Second-order bounds on the dipole moment μ_z of thiophenolate

Thiophenolate, C₆H₅S⁻, is the planar ring C(S)–CH–CH–CH–CH–CH, numbered 1 to 6 in that order, with S7 on C1. The ring atoms lie on a circle in the yz plane, with z pointing from its centre to C1 and numbers increasing from +z towards +y, and outside bonds are radial. Its bonds, and their symmetric copies, are C1–C2 = 1.43, C2–C3 = 1.39, C3–C4 = 1.40, C1–S7 = 1.74 and C–H = 1.09 Å. Ĥ is the Coulomb Hamiltonian of 8 π electrons (50 more are frozen) in 7 orbitals: π₁² π₂² π₃² π₄² of Hartree–Fock (RHF) in cc-pVDZ, and the 3 virtual π combinations closest to the STO-3G space. Its rounded integrals define a finite-basis problem, not the continuum one. Energies are in Eh, with totals counted from E(RHF) = −627.683 Eh. The Fock levels are π₁ −0.343, π₂ −0.203 (28% on C1), π₃ −0.184 (26% each on C3 and C5), π₄ −0.071 (63% on S7), π₅ 0.402 (26% each on C2 and C6), π₆ 0.406 (36% on C1) and π₇ 0.623 (20% on C1). Percentages are uncertified weights of orbitals on atoms and, below, of vectors in excitations i → a of the RHF determinant (only the largest are listed).

ψ is the lowest of 260 ¹A₁ states (in C₂v), and A is the dipole moment μ_z, Σqz over all charges q, about the centre of nuclear charge (in D). Operators are projected on these states. Enclose ⟨A⟩ in ψ with a width quadratic in the error of the trial states φ: the normalized Møller–Plesset wavefunctions through a given order. A sharp floor under the second level may be used. Bounds are rounded outwards. Widths are taken from the printed bounds; other table entries, intermediate steps and diagnostics use unrounded values.

As exceptions, shares of the width and ratios quoted in the text come from the printed numbers. The bound s on the sine of φ's angle to ψ is rounded up.

The one-electron matrix of A has the rounded eigenvalues −11.01, −2.78, 0.72, 0.78, 7.37, 7.45, 10.8, and the frozen electrons add −12.72. Filling the unrounded ones from either end with 4 pairs gives A₋ = −37.4 ≤ A ≤ A₊ = 40.1. The second ¹A₁ level (84% π₄ → π₆), rounded down, is β = 0.221. A verified Cholesky factorization of Ĥ − β plus a rank-one term proves that only ψ lies below it (this step needs the whole matrix, and is not timed below). Let E and a be the means in φ, r = (Ĥ − E)φ, σ = ‖r‖ and f = (A − a)φ. By Temple and Eckart, the sine of φ's angle to ψ is at most s = σ/√(σ² + (β − E)²).

For x ⊥ φ, subtracting [Ĥ, |x⟩⟨φ| − |φ⟩⟨x|] from A leaves ⟨A⟩ unchanged since ψ is an eigenstate (the hypervirial theorem). In φ, the mean becomes a′ = a − 2⟨r, x⟩ and the spread ρ = ‖f − Kx‖, where K is Ĥ − E projected off φ. Splitting ψ along and across φ then puts ⟨A⟩ between a′ ∓ 2sρ + s²(A∓ − a′ ∓ 2σ‖x‖), and solving Kx ≈ f removes the term linear in s.

Order 4 has E = −0.0614 and σ = 0.01564, so s = 0.01564/√(0.01564² + 0.2824²) ≈ 0.0553. It has a = −6.559, ‖f‖ = 6.993 and ⟨r, f⟩ = 0.0166. On f, K has mean 0.35430 and root mean square 0.36788, so the best multiple is x = (0.35430/0.36788²) f = 2.62 f, with ρ = 6.993×√(1 − (0.35430/0.36788)²) ≈ 1.88. With x minimizing ρ among m vectors f, Kf, …:
m | ms | ρ | ‖x‖ | a′ | 2sρ | lower | upper
0 | – | 6.99 | 0 | −6.559 | 0.773 | −7.5 | −5.6
1 | 0.2 | 1.88 | 18.3 | −6.646 | 0.208 | −6.95 | −6.29
2 | 1 | 0.892 | 20.3 | −6.677 | 0.0986 | −6.88 | −6.43
4 | 2 | 0.238 | 21.3 | −6.688 | 0.0263 | −6.82 | −6.51
8 | 3 | 0.0153 | 21.4 | −6.688 | 0.00169 | −6.79 | −6.54
16 | 4 | 5.15×10⁻⁵ | 21.4 | −6.688 | 5.69×10⁻⁶ | −6.79 | −6.54

At m = 8 the bounds are −6.688 − 0.00169 − 0.00306×(30.71 + 0.67) and −6.688 + 0.00169 + 0.00306×(46.79 + 0.67). The two terms in ρ are then 1.4% of the width, against 81% at m = 0. The last x is 72% π₄ → π₆ and 14% π₃ → π₅, and its largest contributions to a′ − a are −0.036 (π₄ → π₆), −0.011 (π₂ π₃ → π₅ π₆) and −0.011 (π₂ π₄ → π₆²).

Diagonalization gives −6.6878, from which these errors are counted. Each row uses the first m within 15% of its best width, and the last column divides its width by 0.230, the distance from RHF's −6.458 to the uncertified true −6.688 (A₋ or A₊ marks a bound no better than that):
φ | dimension | σ | s | error of a | of the last a′ | width at m = 0 | m used | lower | upper | relative width
RHF | 1 | 0.221 | 0.708 | 0.23 | −0.0050 | 63 | 1 | −32 | 27 | 260
order 1 | 51 | 0.0934 | 0.327 | 0.23 | 0.026 | 19 | 4 | −10.8 | −0.8 | 43
order 2 | 222 | 0.0499 | 0.176 | 0.22 | 0.0081 | 7.5 | 4 | −7.9 | −5.0 | 13
order 3 | 260 | 0.0279 | 0.0988 | 0.18 | 0.0016 | 3.6 | 4 | −7.06 | −6.16 | 3.9
order 4 | 260 | 0.0156 | 0.0553 | 0.13 | 9.4×10⁻⁵ | 1.9 | 8 | −6.79 | −6.54 | 1.1
order 6 | 260 | 0.00473 | 0.0168 | 0.049 | −6.2×10⁻⁵ | 0.49 | 8 | −6.697 | −6.674 | 0.10
order 8 | 260 | 0.00132 | 0.00468 | 0.014 | −7.9×10⁻⁶ | 0.14 | 8 | −6.6886 | −6.6866 | 0.0087

From order 1 to order 8, s falls 70-fold, the plain width 140-fold and the corrected one 5000-fold. The RHF value, −6.45771, is first excluded by order 4, and order 8 proves that correlation in this space lowers ⟨A⟩ by 0.2288 to 0.2309 D. ⟨A⟩ is negative, as order 1 is the first to prove. Of the uncertified shift, −0.230, changes of occupation (chiefly π₂ −0.041, π₃ −0.067, π₄ −0.030, π₅ +0.072 and π₆ +0.066) supply 0.325. The other −0.555 is off-diagonal, A_pq times the density matrix, with its largest terms from π₂–π₄ (2×6.62×(−0.0305) ≈ −0.40), π₄–π₆ (2×4.40×(−0.0181) ≈ −0.16) and π₃–π₅ (2×3.30×0.0116 ≈ 0.077).